Weighted Anderson clusters for the spin-1 Heisenberg J₁–J₂ chain with three-site exchange

Each site n ∈ ℤ has a spin Sₙ of length 1 (ħ = 1), and

H = Σₙ [Sₙ·Sₙ₊₁ + 2 Sₙ·Sₙ₊₂ − 0.1 {Sₙ·Sₙ₊₁, Sₙ₊₁·Sₙ₊₂}],

where braces are an anticommutator. Bound the ground-state energy per site, e, by sharing each coupling among its copies in a finite cluster, equally and then optimally.

Gaps come from the printed, rounded bounds.

If the translates of K add up to H, then e is at least K's lowest level. All bounds are verified and rounded outwards. On S₁S₂S₃, equal shares give

K = (1/2) (S₁·S₂ + S₂·S₃) + 2 S₁·S₃ − (1/10) {S₁·S₂, S₂·S₃}.

For total spin 1, with S₁ + S₂ of length 0, 1 or 2, the matrix is [[−1, −4√3/5, 0], [−4√3/5, −37/20, −√15/4], [0, −√15/4, −59/20]]. The sectors of K begin at −3.2 for total spin 0 (1 multiplet), −(9 + √94)/5 ≈ −3.7391 for 1 (3), −1.4 for 2 (2) and 2.8 for 3 (1). So e ≥ −3.740.

On S₁…S₅, equal shares give

K = (1/4) (S₁·S₂ + S₂·S₃ + S₃·S₄ + S₄·S₅) + (2/3) (S₁·S₃ + S₂·S₄ + S₃·S₅) − (1/30) ({S₁·S₂, S₂·S₃} + {S₂·S₃, S₃·S₄} + {S₃·S₄, S₄·S₅}).

The lowest sectors of K begin at −2.988 for total spin 0 (6 multiplets), −3.193 for 1 (15), −2.512 for 2 (15) and −1.161 for 3 (10). So e ≥ −3.193.

The lowest multiplet has ⟨S₁·S₂⟩ = −0.28, ⟨S₂·S₃⟩ = −0.05, ⟨S₃·S₄⟩ = −0.05 and ⟨S₄·S₅⟩ = −0.28; ⟨S₁·S₃⟩ = −1.45, ⟨S₂·S₄⟩ = −1.92 and ⟨S₃·S₅⟩ = −1.45; ⟨{S₁·S₂, S₂·S₃}⟩ = −1.63, ⟨{S₂·S₃, S₃·S₄}⟩ = −2.33 and ⟨{S₃·S₄, S₄·S₅}⟩ = −1.63. To first order, moving part of a positive coupling to a copy with a higher mean, or of a negative coupling to a copy with a lower mean, raises the level. Optimizing and rounding gives

K = 0.2 S₁·S₂ + 0.3 S₂·S₃ + 0.3 S₃·S₄ + 0.2 S₄·S₅ + 0.9 S₁·S₃ + 0.2 S₂·S₄ + 0.9 S₃·S₅ − 0.1 {S₂·S₃, S₃·S₄}.

The lowest sectors of K begin at −2.900 for total spin 0, −2.916 for 1, −2.874 for 2 and −2.771 for 3. So e ≥ −2.916. This cluster's −2.899 in the table below uses the shares before rounding.

Matrix-product states of bond dimension χ give e ≤ −2.227 (χ = 2), −2.554 (χ = 4), −2.597 (χ = 8), −2.64299 (χ = 16), −2.680 (χ = 32) and −2.684 (χ = 48). The table has each cluster's lower bound with equal shares, that level's total spin, and the bound with optimized shares. A gap is the distance to −2.684 as a fraction of |e| ≈ 2.684.

cluster | states | equal shares | total spin | gap | optimized | gap | time
S₁S₂S₃ | 27 | −3.740 | 1 | 39% | −3.740 | 39% | 0.01 s
S₁…S₄ | 81 | −3.827 | 0 | 43% | −3.740 | 39% | 0.02 s
S₁…S₅ | 243 | −3.193 | 1 | 19% | −2.899 | 8.0% | 0.09 s
S₁…S₆ | 729 | −3.093 | 0 | 15% | −2.884 | 7.5% | 0.2 s
S₁…S₇ | 2187 | −3.000 | 0 | 12% | −2.854 | 6.3% | 1 s
S₁…S₈ | 6561 | −2.997 | 0 | 12% | −2.833 | 5.6% | 2 s
S₁…S₉ | 19683 | −2.903 | 0 | 8.2% | −2.769 | 3.2% | 8 s

So −2.769 ≤ e ≤ −2.684. The lower bound comes from the row S₁…S₉, by a separate certificate that is not printed. Optimized, S₁…S₅ already beats the −2.903 of nine spins with equal shares. On S₁…S₇ optimizing gains 0.146. With the rest kept equal, reweighting Sₙ·Sₙ₊₁ alone recovers 66% of the unrounded gain; Sₙ·Sₙ₊₂ alone, 43%; {Sₙ·Sₙ₊₁, Sₙ₊₁·Sₙ₊₂} alone, 24% (separate gains need not add up).

On S₁…S₉, the rounded shares below, listed from left to right, prove e ≥ −2.772. This cluster's −2.769 in the table above uses the shares before rounding. At the optimum, some state of the lowest level gives all copies of a term one mean. The means are uncertified.

term | copies' means at equal shares | new shares | common mean at the optimum | trial state
Sₙ·Sₙ₊₁ | −1.20, 0.39, −0.23, −0.15, −0.15, −0.23, 0.39, −1.20 | 0.05, 0.11, 0.17, 0.17, 0.17, 0.17, 0.11, 0.05 | −0.156 | −0.141
Sₙ·Sₙ₊₂ | −1.35, −1.51, −1.35, −1.25, −1.35, −1.51, −1.35 | 0.25, 0.12, 0.54, 0.18, 0.54, 0.12, 0.25 | −1.382 | −1.350
{Sₙ·Sₙ₊₁, Sₙ₊₁·Sₙ₊₂} | −1.62, −1.81, −1.56, −1.39, −1.56, −1.81, −1.62 | 0, −0.03, 0, −0.04, 0, −0.03, 0 | −1.511 | −1.564

Periodic rings have the uncertified energies per site −2.8245 for 8 sites (below [−2.769, −2.684]), −2.5097 for 9 (above) and −2.6276 for 10 (above).

With coupling J on {Sₙ·Sₙ₊₁, Sₙ₊₁·Sₙ₊₂}, the cluster S₁…S₅ has these rounded best shares. The upper bounds use χ ≤ 16.

J | equal-share bound | shares of Sₙ·Sₙ₊₁ | Sₙ·Sₙ₊₂ | {Sₙ·Sₙ₊₁, Sₙ₊₁·Sₙ₊₂} | e ≥ | e ≤
−0.05 | −3.290 | 0.2, 0.3, 0.3, 0.2 | 0.92, 0.16, 0.92 | 0.02, −0.09, 0.02 | −2.985 | −2.727
−0.15 | −3.104 | 0.2, 0.3, 0.3, 0.2 | 0.85, 0.3, 0.85 | 0, −0.15, 0 | −2.853 | −2.571
−0.2 | −3.026 | 0.2, 0.3, 0.3, 0.2 | 0.85, 0.3, 0.85 | 0, −0.2, 0 | −2.780 | −2.508
−0.3 | −2.913 | 0.18, 0.32, 0.32, 0.18 | 0.78, 0.44, 0.78 | −0.02, −0.26, −0.02 | −2.711 | −2.442